Casimir inequalities for the spin-(3/2, ½) Heisenberg cross-coupled ladder

Each cell n ∈ ℤ has spins aₙ and bₙ of lengths 3/2 and ½ (ħ = 1), and

H = Σₙ [2 (aₙ·aₙ₊₁ + bₙ·bₙ₊₁) + aₙ·bₙ + aₙ·bₙ₊₁ + bₙ·aₙ₊₁].

Bound the ground-state energy per cell, e, in exact rationals by adding angular momenta.

Bounds and percentage ranges are rounded outwards (lower ends down, upper ends up), but a fraction's decimal after ≈ is rounded to the nearest. The gap and percentages come from the printed bounds.

Averaged over n, let x = ⟨aₙ·aₙ₊₁⟩, y = ⟨bₙ·bₙ₊₁⟩, z = ⟨aₙ·bₙ⟩ and u = ⟨aₙ·bₙ₊₁ + bₙ·aₙ₊₁⟩/2, so that e = 2x + 2y + z + 2u. A block here is two groups of spins, with one coupling inside each and one between them. The pairs in a group of total length A add up to [A(A + 1) − Σs(s + 1)]/2, and groups of lengths A ≥ B have a scalar product in [−B(A + 1), AB]. A block's lowest level, averaged over its images under the lattice's symmetries, is a linear inequality on the means, and a linear program combines these.

Single bonds give x ≥ −15/4, y ≥ −3/4, z ≥ −5/4 and u ≥ −5/4, so e ≥ −15/2 − 3/2 − 5/4 − 5/2 = −51/4 = −12.75.

Blocks of three spins:
- a₂·(a₁ + a₃) ≥ −3/2×(3 + 1), so x ≥ −3 (the last optimum had −15/4).
- (a₁ + b₁ + a₂)² ≥ 3/4 (spin ½ or more) puts its three pairs' sum at or above (3/4 − 2×15/4 − 3/4)/2, so x + z + u ≥ −15/4 (was −25/4).
- With a₂ + b₂ of length 1 or 2, 4 b₁·(a₂ + b₂) + a₂·b₂ is at least −4 − 5/4 = −21/4 or −6 + 3/4 = −21/4, so 4y + z + 4u ≥ −21/4 (was −37/4).
- With b₁ + b₂ of length 0 or 1, 2 a₂·(b₁ + b₂) + 5 b₁·b₂ is at least 0 − 15/4 = −15/4 or −5 + 5/4 = −15/4, so 5y + 2z + 2u ≥ −15/4 (was −35/4).
Then e = (8/5)x + (2/5)(x + z + u) + (1/3)(4y + z + 4u) + (2/15)(5y + 2z + 2u) ≥ −24/5 − 3/2 − 7/4 − 1/2 = −171/20 = −8.55. An optimal point is x = −3, y = −9/20, z = 3/20, u = −9/10.

Blocks of four spins:
- With a₂ + b₂ of length 1 or 2, (a₁ + a₃)·(a₂ + b₂) + 2 a₂·b₂ is at least −4 − 5/2 = −13/2 or −8 + 3/2 = −13/2, so x + z + u ≥ −13/4 (was −15/4).
- b₂·(b₁ + a₃ + b₃) ≥ −½×(5/2 + 1), so 2y + u ≥ −7/4 (was −9/5).
Then e = x + (x + z + u) + (2y + u) ≥ −3 − 13/4 − 7/4 = −8. An optimal point is x = −3, y = −1/2, z = 1/2, u = −3/4.

Blocks of up to five spins:
- With a₂ + b₂ of length 1 or 2, 4 (a₂ + b₂)·(a₁ + b₁ + a₃) + 9 a₂·b₂ is at least −18 − 45/4 = −117/4 or −36 + 27/4 = −117/4, so 8x + 4y + 9z + 12u ≥ −117/4 (was −61/2).
- b₂·(b₁ + b₃) ≥ −½×(1 + 1), so y ≥ −1/2.
Then e = (10/9)x + (1/9)(8x + 4y + 9z + 12u) + (2/9)y + (2/3)(2y + u) ≥ −10/3 − 13/4 − 1/9 − 7/6 = −283/36 ≈ −7.8611. An optimal point is x = −3, y = −1/2, z = 23/36, u = −3/4.

Blocks of six spins:
- With a₂ + b₂ of length 1 or 2, 2 (a₂ + b₂)·(a₁ + b₁ + a₃ + b₃) + 5 a₂·b₂ is at least −10 − 25/4 = −65/4 or −20 + 15/4 = −65/4, so 4x + 4y + 5z + 8u ≥ −65/4 (was −605/36).
Then e = (6/5)x + (1/5)(4x + 4y + 5z + 8u) + (2/5)y + (2/5)(2y + u) ≥ −18/5 − 13/4 − 1/5 − 7/10 = −31/4 = −7.75. An optimal point is x = −3, y = −1/2, z = 3/4, u = −3/4.

All two-group blocks of up to six among seven consecutive spins (ordered a₁, b₁, a₂, …), with 10 unknowns, stay at −31/4.

From above, take products of blocks in which two groups at full length are coupled to their least total spin. The projection theorem gives the moments, and a bond between blocks has their product. Periods of 1, 2, 3 and 4 cells were searched.
- Single spins, repeated every two cells: point a₁, b₁ up and a₂, b₂ down. Then x = −9/4, y = −1/4, z = 3/4 and u = −3/4, so e ≤ −23/4 = −5.75.
- Pairs: nothing lower was found.
- Up to four spins, repeated every four cells: couple a₂ + b₂ + a₄ (spin 7/2) with a₃ to total spin 2, pointing down, so that, for example, ⟨b₂·a₃⟩ = −27/28, ⟨a₂·a₃⟩ = −81/28, ⟨bᶻ₂⟩ = −3/7, ⟨aᶻ₂⟩ = −9/7 and ⟨aᶻ₃⟩ = 1; point a₁, b₁, b₃ up and b₄ down. Then x = (−2×27/14 − 2×81/28)/4 = −135/56, y = (−2×3/14 − 2×1/4)/4 = −13/56, z = (2×3/4 + 1/2 + 9/14)/4 = 37/56 and u = (−5×9/14 − 27/28 − 3/4 − 1/2)/8 = −19/28, so e ≤ −335/56 ≈ −5.9821.

Numerically, weighted clusters of 9 spins certify e ≥ −7.437 (0.8 s for the best cluster tried), and a matrix-product state of bond dimension 32 certifies e ≤ −7.094 (0.9 s). The gap between the rational bounds −31/4 and −335/56 is 1.77, about 25% of |e| ≈ 7.094. By the numerical bounds, the rational lower bound's own error is 17 to 38% of that gap.

The matrix-product state has x = −2.769, y = −0.381, z = 0.682 and u = −0.738 (uncertified). Its excess over −31/4, which includes its own error, is the sum of each inequality's slack times its multiplier:

inequality | slack | multiplier | product
x ≥ −3 | 0.231 | 6/5 | 0.277
4x + 4y + 5z + 8u ≥ −65/4 | 1.156 | 1/5 | 0.231
y ≥ −1/2 | 0.119 | 2/5 | 0.048
2y + u ≥ −7/4 | 0.250 | 2/5 | 0.100

These products, from the rounded means, add up to 0.656.

With coupling J on the z and u bonds, e = 2x + 2y + Jz + 2Ju. Other blocks then matter too:
- a₂·(a₁ + b₁ + a₃ + b₃) ≥ −3/2×(4 + 1), so x + u ≥ −15/4.
- b₂·(a₁ + b₁ + a₃ + b₃) ≥ −½×(4 + 1), so y + u ≥ −5/4.
- b₂·(a₁ + a₃) ≥ −½×(3 + 1), so u ≥ −1.
- With a₁ + a₂ + b₂ of length ½, 3/2, 5/2 or 7/2, 3 b₁·(a₁ + a₂ + b₂) + a₁·a₂ + a₁·b₂ + a₂·b₂ is at least −9/4 − 15/4 = −6, −15/4 − 9/4 = −6, −21/4 + 1/4 = −5 or −27/4 + 15/4 = −3, so x + 3y + 4z + 4u ≥ −6.
- b₁·b₂ ≤ ½×½, so y ≤ 1/4.

J | optimal x, y, z, u | e ≥
0 to 2 | −3, −1/2, 3/4, −3/4 | −7 − (3/4)J
2 to 5/2 | −11/4, −1/4, 3/4, −1 | −6 − (5/4)J
5/2 to 4 | −19/9, 2/9, −5/36, −1 | −34/9 − (77/36)J
4 to 8 | −25/12, 1/4, −1/6, −1 | −11/3 − (13/6)J